Charge transfer with three strictly correlated electrons on 6 sites of a square lattice

A finite lattice model has three electrons, at most one per site. The sites are A (1,0), B (0,1), C (1,1), D (3,0), E (3,1), F (4,1):

    A   D
  B C   E F

The Coulomb pair energy 60/r is rounded to w = 60, 42, 30, 27, 20, 19, 15 at squared distances r² = 1, 2, 4, 5, 9, 10, 16. For 0 ≤ x ≤ 0.8 the mean occupations are ρ = A 0.2 + x, B 0.2, C 0.3, D 0.6, E 0.7, F 1 − x. A plan is a mixture of configurations (lists of occupied sites) with these means, and V(x) is the least mean repulsion of any plan.

The pair energies are
   B  C  D  E  F
A 42 60 30 27 19
B    60 19 20 15
C       27 30 20
D          60 42
E             60

Lower bounds. For a potential u on the sites, let c be the least of repulsion minus summed u over the 20 configurations. Averaging over a plan gives V(x) ≥ c + Σ u_i ρ_i(x), a line of slope u_A − u_F. Each u below is optimal at the stated x, and a configuration that attains c is in brackets.
1. At x = 0, u = (11, 0, 13, 67, 86, 63) has c = 106 − 160 = −54 (AEF) and Σuρ = 169.5 − 52x, so V ≥ 115.5 − 52x.
2. At x = 0.8, u = (30, 0, 28, 28, 28, 2) has c = 89 − 58 = 31 (ABE) and Σuρ = 52.8 + 28x, so V ≥ 83.8 + 28x.
3. Lines 1 and 2 cross at x ≈ 0.40, where u = (18, 0, 16, 28, 43, 17) has c = 89 − 61 = 28 (ABE) and Σuρ = 72.3 + x, so V ≥ 100.3 + x.
4. Lines 1 and 3 cross at x ≈ 0.29, where u = (18, 0, 16, 74, 89, 63) has c = 117 − 181 = −64 (ADE) and Σuρ = 178.1 − 45x, so V ≥ 114.1 − 45x.
5. Lines 2 and 3 cross at x ≈ 0.61, where u = (30, 0, 28, 28, 43, 17) has c = 89 − 73 = 16 (ABE) and Σuρ = 78.3 + 13x, so V ≥ 94.3 + 13x.

Upper bounds. At both ends, and wherever the highest line changes, a plan attains it:
x = 0: 0.3 CDF + 0.3 DEF + 0.2 AEF + 0.2 BEF costs 0.3·89 + 0.3·162 + 0.2·106 + 0.2·95 = 115.5.
Lines 1 and 4, x = 1.4/7 = 0.2: 0.4 AEF + 0.3 CDF + 0.2 BDE + 0.1 DEF costs 0.4·106 + 0.3·89 + 0.2·99 + 0.1·162 = 105.1.
Lines 4 and 3, x = 13.8/46 = 0.3: 0.4 AEF + 0.3 CDF + 0.2 BDE + 0.1 ADE costs 0.4·106 + 0.3·89 + 0.2·99 + 0.1·117 = 100.6.
Lines 3 and 5, x = 6/12 = 0.5: 0.3 ADE + 0.3 CDF + 0.2 ABE + 0.2 AEF costs 0.3·117 + 0.3·89 + 0.2·89 + 0.2·106 = 100.8.
Lines 5 and 2, x = 10.5/15 = 0.7: 0.3 ADE + 0.2 ABE + 0.2 ACE + 0.2 ADF + 0.1 CDF costs 0.3·117 + 0.2·89 + 0.2·117 + 0.2·91 + 0.1·89 = 103.4.
x = 0.8: 0.3 ADE + 0.2 ABE + 0.2 ACE + 0.2 ADF + 0.1 ACD costs 0.3·117 + 0.2·89 + 0.2·117 + 0.2·91 + 0.1·117 = 106.2.
Mixing neighbouring plans attains it in between, so V is exact throughout. Its greatest sag below its end-to-end chord is 11.41, and relative to that the largest gap was 51% with 2 lines and 12% with 3 or 4.

At a kink two potentials are optimal, so their difference stops a combination of counts n from fluctuating:
x | slope | in every optimal plan
0.2 | −52 → −45 | 7n(AD) + 3n(CE) = 10
0.3 | −45 → 1 | n(ABC) = 1
0.5 | 1 → 13 | n(AC) = 1
0.7 | 13 → 28 | n(EF) = 1
For any bias b between −45 and 1, V(x) − bx is least at x = 0.3.